A wire network of four cells at flux 1/6 per square

1 2 3 4

Equal digits mark the unit squares of one cell, and thin wires follow the cells' outlines. With f = 1/6 flux quanta per square, bound the lowest eigenvalue λ of (−i d/ds − a)², where a is the vector potential along a wire and junctions are Kirchhoff. In a superconductor, λ sets the Little–Parks shift of Tc.

Bounds are rounded outwards (lower ones down, upper ones up). Percentages come from the printed bounds.

From the picture's lower left corner, the junctions are at A(1, 1), B(2, 1), C(3, 1), D(1, 0), E(2, 0), F(3, 0). A ring of length P whose flux is δ from an integer costs at least (2πδ/P)². Share out each wire's kinetic energy among rings:

cells enclosed | wires | P | flux | level | share | share×level ≥
1 | AD AD′ | 4 | 1/6 | π²/144 | 1/2 | 0.0342
4 | CF CF′ | 4 | 1/6 | π²/144 | 1/2 | 0.0342
1, 2 | AB AD′ BE DE | 6 | 1/3 | π²/81 | 1/2 | 0.0609
2, 3 | AB AD BC CF DE EF | 6 | 1/3 | π²/81 | 1/2 | 0.0609
3, 4 | BC BE CF′ EF | 6 | 1/3 | π²/81 | 1/2 | 0.0609

No wire's shares may exceed 1 in all, and each wire collects share×level from every ring through it. The phase θ is for later.

wire | cells beside it | ℓ | θ = 2πf∫x dy | share used | cost per probability
AB | 2 | 1 | 0 | 1 | 0.0609 + 0.0609 = 0.1218
AD | 1, 2 | 1 | −π/3 | 1 | 0.0342 + 0.0609 = 0.0951
AD′ | 1 | 3 | 0 | 1 | 0.0342 + 0.0609 = 0.0951
BC | 3 | 1 | 0 | 1 | 0.0609 + 0.0609 = 0.1218
BE | 2, 3 | 1 | −2π/3 | 1 | 0.0609 + 0.0609 = 0.1218
CF | 3, 4 | 1 | −π | 1 | 0.0342 + 0.0609 = 0.0951
CF′ | 4 | 3 | −4π/3 | 1 | 0.0342 + 0.0609 = 0.0951
DE | 2 | 1 | 0 | 1 | 0.0609 + 0.0609 = 0.1218
EF | 3 | 1 | 0 | 1 | 0.0609 + 0.0609 = 0.1218

The cheapest wire bounds the whole, so λ ≥ 0.0951, set by AD, AD′, CF and CF′. From above, London's trial state has constant modulus. If its phase winds (0, 0, 0, 0) times around the cells, its loop currents 2πj obey Kirchhoff's equations, with lengths as resistances and winding − flux as the source:

4j₁ − j₂ = −1/6
−j₁ + 4j₂ − j₃ = −1/6
−j₂ + 4j₃ − j₄ = −1/6
−j₃ + 4j₄ = −1/6

Thus j = (−4, −5, −5, −4)/66, and Σj×(right side) = 1/22. Times 4π², over the total length 13, this gives λ ≤ 0.1381. The windings (0, 0, 1, 0) give the next-lowest value, 0.5498.

Solving on each wire gives an exact count. The levels below k² number Σ⌊kℓ/π⌋ plus the negative pivots of the Hermitian matrix with diagonal Σ cot kℓ and off-diagonals −Σexp(iθ)/sin kℓ.

Here every kℓ is below π, so only the pivots count.

k | pivots, A to F | count
0.3707 | 5.64, 6.37, 4.44, 2.95, 2.91, 0.00054 | 0
0.3708 | 5.64, 6.37, 4.44, 2.95, 2.91, −0.0020 | 1

The count gives 0.137418 ≤ λ ≤ 0.137493. The rings reach 69% of that upper bound, and London's exceeds it by 0.44%.

The three methods at this and other fields:

flux f | rings' bound, best shares | λ | London's bound | windings
1/12 | 0.0245 | 0.0344 to 0.0345 | 0.0346 | (0, 0, 0, 0)
1/6 | 0.0983 | 0.137418 to 0.137493 | 0.139 | (0, 0, 0, 0)
1/4 | 0.214 | 0.307 to 0.308 | 0.311 | (0, 0, 0, 0)
1/3 | 0.159 | 0.390 to 0.391 | 0.504 | (0, 0, 1, 0)
5/12 | 0.236 | 0.500 to 0.501 | 0.585 | (0, 0, 1, 0)
1/2 | 0.308 | 0.467 to 0.468 | 0.560 | (0, 1, 0, 1)